Error bounds on the quadrupole moment Θ_zz of CuS

CuS has a bond of 2.10 Å, with z pointing from Cu to S. Ĥ is the Coulomb Hamiltonian of 5 electrons (40 more are frozen) in 11 orbitals: 11σ² 5π³ of Hartree–Fock (ROHF) in def2-TZVP, and the 8 virtual combinations with the largest summed exchange integrals with them. Its rounded integrals define a finite-basis problem, not the continuum one. Energies are in mEh, with totals counted from E(ROHF) = −2036.467 Eh. The spin-averaged Fock levels are 11σ −352 (79% on S), 5π −322/−159, 6π 693/703, 12σ 720, 2δ 733/739, 13σ 1142 and 7π 1284/1380. Percentages are uncertified weights of orbitals on atoms and, below, of vectors in excitations i → a of the ROHF determinant (only the largest are listed).

ψ is the lowest of 1365 ²B₂ states (in C₂v), and A is the quadrupole moment Θ_zz, ½Σq(3z² − r²) over all charges q, about the centre of nuclear charge (in ea₀²). Operators are projected on these states. Enclose ⟨A⟩ in ψ from the means E, a and standard deviations σ, Δ of Ĥ, A in trial states φ: configuration interaction truncated by excitation rank. A sharp floor under the second level may be used. Bounds are rounded outwards. Widths are taken from the printed bounds; other table entries, intermediate steps and diagnostics use unrounded values.

As an exception, ratios quoted in the text come from the printed numbers. Bounds on sin θ are rounded up, and the worst-case cos θ down.

The one-electron matrix of A has the rounded eigenvalues −12.46, −10.51, −10.48, …, −2.52, −1.22, −1.09, and the nuclei and frozen electrons add 28.34. Filling the unrounded ones from either end with 3 up spins and 2 down spins gives A₋ = −28.1 ≤ A ≤ A₊ = 21.3. Shell by shell, ROHF gives 28.335 (nuclei and frozen electrons) − 2×6.687 (11σ) − 3×4.990 (5π) ≈ −0.01. The determinant's Δ² = 2×4.32² (5π → 6π) + 2×4.11² (11σ → 12σ) + 4.26² (5π → 6π) + 2×2.22² (11σ → 2δ) + … ≈ 9.99², and its σ² = 367² is 17% 11σ 5π → 6π 2δ, 16% 11σ 5π → 6π 12σ and 14% 11σ 5π → 13σ 7π. The second ²B₂ level (97% 5π → 6π), rounded down, is β = 552. A verified Cholesky factorization of Ĥ − β plus a rank-one term proves that only ψ lies below it (this step needs the whole matrix, and is not timed below).

Write ψ = φ cos θ + χ sin θ, with χ ⊥ φ. Any admixture of levels above β adds to the spread of φ's energy, so (Temple, Eckart) tan θ ≤ σ/(β − E), which for CIS is 366.6/(552 + 0.2): at worst, sin θ = 0.554 and cos θ = 0.8325. If B ⪰ 0 has mean b in φ, Cauchy–Schwarz gives ⟨B⟩ ≥ ⟨ψ|B|φ⟩²/b ≥ (b cos θ − Δ sin θ)²/b for a positive bracket (Weinhold). Here a = −0.01 and Δ = 9.988. For B = A + 28.1 the bracket is 28.09×0.8325 − 9.988×0.554 = 17.85, so ⟨A⟩ ≥ −28.1 + 17.85²/28.09 ≈ −16.8. For B = 21.3 − A the bracket is 21.31×0.8325 − 9.988×0.554 = 12.21, so ⟨A⟩ ≤ 21.3 − 12.21²/21.31 ≈ 15.

The same steps for each trial state, with the milliseconds taken to find it, give:
φ | dimension | ms | E | σ | a | Δ | sin θ ≤ | lower | upper
ROHF | 1 | <0.1 | 0.0 | 367 | −0.01 | 9.99 | 0.554 | −16.8 | 14.4
CIS | 13 | 0.2 | −0.2 | 367 | −0.01 | 9.99 | 0.554 | −16.8 | 14.3
CISD | 125 | 0.8 | −66.6 | 70.2 | −0.16 | 8.74 | 0.113 | −2.5 | 2.1
CISDT | 533 | 14 | −67.0 | 59.0 | −0.13 | 8.73 | 0.0950 | −2.1 | 1.7
CISDTQ | 1113 | 130 | −67.9 | 6.42 | −0.14 | 8.69 | 0.0104 | −0.32 | 0.05

Every interval contains the ROHF value, −0.009, so the direction of the correlation shift is not decided. The sign of ⟨A⟩ is left open. The width at CISDTQ is 2.9 times 0.127, the distance from ROHF's −0.009 to the uncertified true −0.136.

Diagonalization (uncertified) gives E₀ = −67.95 and ⟨A⟩ = −0.136, and locates the slack. For some of the trial states, the table compares the bound on sin θ that an exact E₀ would allow with the true value, and then shows what the error χ is made of and how much it changes ⟨A⟩:
φ | E − E₀ | Eckart's √((E − E₀)/(β − E₀)) | true sin θ | χ | unsigned cosine of χ and (A − a)φ | linear term, sin 2θ ⟨χ, Aφ⟩ | ⟨A⟩ − a
CIS | 68 | 0.34 | 0.19 | 98% doubles | 0.027 | −0.099 | −0.13
CISD | 1.4 | 0.048 | 0.020 | 69% quadruples | 0.078 | 0.028 | 0.026
CISDT | 0.99 | 0.040 | 0.017 | 96% quadruples | 0.028 | −0.0084 | −0.0090
CISDTQ | 0.0087 | 0.0038 | 0.0014 | 99% 5-fold excitations | 0.024 | 0.00058 | 0.00058

At CISD, the bound on sin θ is 5.7 times the truth: it allows for an error only 620 above E₀, while the root-mean-square excitation is 3450. For CISD, (A − a)φ is 96% singles and χ mainly quadruples, and taking the two as parallel overstates the linear term 13-fold.

With CISDTQ's sin θ ≤ 0.0104, other observables are bounded too:
observable | range | ROHF | a | Δ | lower | upper
dipole moment μ_z, Σqz over all charges q, about the centre of nuclear charge (in D) | [−21.8, 5.4] | −5.92 | −6.04 | 4.84 | −6.15 | −5.94
spatial extent, Σr² over the 5 active electrons, about the centre of nuclear charge (in a₀²) | [31.2, 84.3] | 56.59 | 56.41 | 10.5 | 56.19 | 56.64

Varying Cu–S, with new orbitals, CISDTQ gives:
Cu–S | β − E | σ | sin θ ≤ | range | a | Δ | lower | upper
1.80 Å | 614 | 6.05 | 0.00986 | [−24.3, 18.5] | 0.45 | 7.30 | 0.30 | 0.60
2.10 Å | 620 | 6.42 | 0.0104 | [−28.1, 21.3] | −0.14 | 8.69 | −0.32 | 0.05
2.30 Å | 621 | 6.68 | 0.0108 | [−30.4, 23.3] | −0.59 | 9.60 | −0.80 | −0.38
2.50 Å | 621 | 6.92 | 0.0112 | [−33.3, 25.3] | −1.11 | 10.6 | −1.36 | −0.87

So ⟨A⟩ falls at each step from 1.80 Å to 2.50 Å, and it has opposite signs at 1.80 Å and 2.30 Å.